Order of two Bloch levels at k = (1, 0, 0) in a base-centred orthorhombic lattice with space group Cmce

A particle in the infinite continuum has H = −∇² + V, with

V = −0.8 C₁ + C₂ + 0.6 C₃
C₁ = cos x cos y cos z
C₂ = cos x sin y sin 2z
C₃ = cos 2x cos 2z

The coordinates are the phases bᵢ·r of the conventional cell's reciprocal basis, so ∇² = ∂x² + 1.5∂y² + 0.5∂z², with energies in units of ħ²b₁²/2m. Reciprocal vectors G = (h, j, l) have integer entries with h + j even, and |G|² = h² + 1.5j² + 0.5l².

At Bloch vector k = (1, 0, 0), sector A is odd under (x, y, z) → (−x, y, z), (x + π, −y, z + π) and (x + π, y, −z + π). Sector B is even under (−x, y, z), and odd under (x + π, −y, z + π) and (x + π, y, −z + π). Bound their lowest levels, E_A and E_B, and Δ = E_B − E_A.

Bounds are rounded outwards (lower ones down, upper ones up). Percentages, and bounds on Δ for this V, come from the printed numbers.

Term by term V ≥ −(0.8×1 + 1×1 + 0.6×1) = −2.4, and subdividing the cell proves V ≥ v = −1.26.

Sector A has symmetrized waves of kinetic energy 1, 3, 6, …, of which ten are needed.

function | kinetic energy t | mean square
f₁ = sin x | 1 | 1/2
f₂ = sin x cos 2z | 3 | 1/4
f₃ = sin 2x cos y cos z | 6 | 1/8
f₄ = sin 2x sin y sin 2z | 7.5 | 1/8
f₅ = sin 3x | 9 | 1/2
f₆ = sin x cos 4z | 9 | 1/4
f₇ = sin 2x cos y cos 3z | 10 | 1/8
f₈ = sin 3x cos 2z | 11 | 1/4
f₉ = sin 2x sin y sin 4z | 13.5 | 1/8
f₁₀ = sin 3x cos 4z | 17 | 1/4

C₁f₁ = (1/2) f₃
C₂f₁ = (1/2) f₄
C₃f₁ = −(1/2) f₂ + (1/2) f₈
Vf₁ = −0.3 f₂ − 0.4 f₃ + 0.5 f₄ + 0.3 f₈
C₁f₂ = (1/4) f₃ + (1/4) f₇
C₂f₂ = (1/4) f₉
C₃f₂ = −(1/4) f₁ + (1/4) f₅ − (1/4) f₆ + (1/4) f₁₀
Vf₂ = −0.15 f₁ − 0.2 f₃ + 0.15 f₅ − 0.15 f₆ − 0.2 f₇ + 0.25 f₉ + 0.15 f₁₀

So f₁ has energy θ = 1, and squared couplings (after normalization) w₂ = 0.3²/2 = 0.045, w₃ = 0.4²/4 = 0.04, w₄ = 0.5²/4 = 0.0625 and w₈ = 0.3²/2 = 0.045. Orthogonal to f₁ and f₂, H ≥ t + v ≥ 6 − 1.26 = 4.74. So E = 0.9487 is a lower bound if the Schur complement of H − E on f₁ and f₂ is nonnegative. Each other function lowers that by at most the product of its couplings over t + v − E, which leaves 1/2 × [[a, b], [b, c]], with
a = 0.0513 − 0.04/3.7913 − 0.0625/5.2913 − 0.045/8.7913 ≥ 0.02381
c = 1.02565 − 0.01/3.7913 − 0.03375/6.7913 − 0.01/7.7913 − 0.015625/11.2913 − 0.01125/14.7913 ≥ 1.01461
|b| = |−0.15 − 0.02/3.7913| ≤ 0.15528
As a > 0 and ac ≥ b², E_A ≥ 0.9487. From above, f₁ + u f₂ has energy (1 − 0.3 u + 1.5 u²)/(1 + 0.5 u²), and u = 0.15 gives E_A ≤ 0.9778.

Sector B starts at t = 1, 2, 3, …, of which twelve are needed.

function | t | mean square
g₁ = cos x | 1 | 1/2
g₂ = cos y cos z | 2 | 1/4
g₃ = cos x cos 2z | 3 | 1/4
g₄ = sin y sin 2z | 3.5 | 1/4
g₅ = cos 2x cos y cos z | 6 | 1/8
g₆ = cos x cos 2y | 7 | 1/4
g₇ = cos 2x sin y sin 2z | 7.5 | 1/8
g₈ = cos x sin 2y sin z | 7.5 | 1/8
g₉ = cos x cos 2y cos 2z | 9 | 1/8
g₁₀ = cos 2x cos y cos 3z | 10 | 1/8
g₁₁ = cos 3x cos 2z | 11 | 1/4
g₁₂ = cos x sin 2y sin 3z | 11.5 | 1/8

C₁g₁ = (1/2) g₂ + (1/2) g₅
C₂g₁ = (1/2) g₄ + (1/2) g₇
C₃g₁ = (1/2) g₃ + (1/2) g₁₁
Vg₁ = −0.4 g₂ + 0.3 g₃ + 0.5 g₄ − 0.4 g₅ + 0.5 g₇ + 0.3 g₁₁
C₁g₂ = (1/4) g₁ + (1/4) g₃ + (1/4) g₆ + (1/4) g₉
C₂g₂ = (1/4) g₈ + (1/4) g₁₂
C₃g₂ = (1/2) g₅ + (1/2) g₁₀
Vg₂ = −0.2 g₁ − 0.2 g₃ + 0.3 g₅ − 0.2 g₆ + 0.25 g₈ − 0.2 g₉ + 0.3 g₁₀ + 0.25 g₁₂

Here θ = 1, and w₂ = 0.4²/2 = 0.08, w₃ = 0.3²/2 = 0.045, w₄ = 0.5²/2 = 0.125, w₅ = 0.4²/4 = 0.04, w₇ = 0.5²/4 = 0.0625 and w₁₁ = 0.3²/2 = 0.045. Keeping g₁ and g₂, with E = 0.793 below 3 − 1.26:
a = 0.207 − 0.045/0.947 − 0.125/1.447 − 0.04/3.947 − 0.0625/5.447 − 0.045/8.947 ≥ 0.0464
c = 0.6035 − 0.02/0.947 − 0.0225/3.947 − 0.02/4.947 − 0.015625/5.447 − 0.01/6.947 − 0.0225/7.947 − 0.015625/9.447 ≥ 0.5638
|b| = |−0.2 + 0.03/0.947 + 0.03/3.947| ≤ 0.1608
As a > 0 and ac ≥ b², E_B ≥ 0.793. From above, g₁ + u g₂ has energy (1 − 0.4 u + u²)/(1 + 0.5 u²), and u = 0.37 gives E_B ≤ 0.926.

So far −0.1848 ≤ Δ ≤ −0.0227, which already puts B lower. Now let P project on a sector's n functions of least kinetic energy, listed above or not. Ritz's upper bound ignores the rest. Schur's lower bound keeps the couplings to them, but lowers V to −1.26 among them. Aronszajn's lowers W = V + 1.26 ≥ 0 to WP(PWP)⁻¹PW, and also bounds the second level, which Temple's inequality needs.

sector | n | Ritz (upper) | Schur | Aronszajn | Temple | (upper − best lower)/splitting | time
A | 1 | 1.000 | 0.917 | 0.922 | 0.766 | 75% | 2 ms
A | 3 | 0.969 | 0.952 | 0.952 | 0.916 | 16% | 2 ms
A | 9 | 0.9593 | 0.9543 | 0.9543 | 0.9378 | 4.8% | 2 ms
A | 21 | 0.954939 | 0.954923 | 0.954923 | 0.954789 | 0.015% | 3 ms
A | 49 | 0.95492493 | 0.95492461 | 0.95492461 | 0.95492031 | 0.00031% | 5 ms
B | 1 | 1.00 | 0.51 | 0.57 | −6.10 | 413% | 2 ms
B | 3 | 0.914 | 0.809 | 0.818 | 0.677 | 92% | 2 ms
B | 7 | 0.866 | 0.848 | 0.848 | 0.763 | 17% | 2 ms
B | 16 | 0.85105 | 0.85080 | 0.85081 | 0.84842 | 0.23% | 3 ms
B | 36 | 0.8508373 | 0.8508291 | 0.8508292 | 0.8506755 | 0.0078% | 4 ms
B | 82 | 0.85082957 | 0.85082956 | 0.85082956 | 0.85082952 | 9.6×10⁻⁶% | 10 ms

Hence −0.10409537 ≤ Δ ≤ −0.10409504, and B is lower. Among all the levels at this k (uncertified), E_A is band 2 and E_B is band 1.

First-order perturbation theory gives Δ = 0, missing the splitting. Second order gives 1 − 0.045/2 − 0.04/5 − 0.0625/6.5 − 0.045/10 ≈ 0.95538 for A, which is provably too high, by about 0.44% of |Δ|. For B it gives 1 − 0.08/1 − 0.045/2 − 0.125/2.5 − 0.04/5 − 0.0625/6.5 − 0.045/10 ≈ 0.82538, which is provably too low, by about 24% of |Δ|.

With λV in place of V, the two unrounded second-order sums predict Δ ≈ −0.13 λ².

λ | predicted | certified Δ
−1 | −0.130 | [−0.136, −0.135]
0.25 | −0.00813 | [−0.00779, −0.00778]
0.5 | −0.0325 | [−0.0296, −0.0295]
1 | −0.130 | [−0.105, −0.104]
2 | −0.520 | [−0.319, −0.318]
4 | −2.08 | [−0.812, −0.811]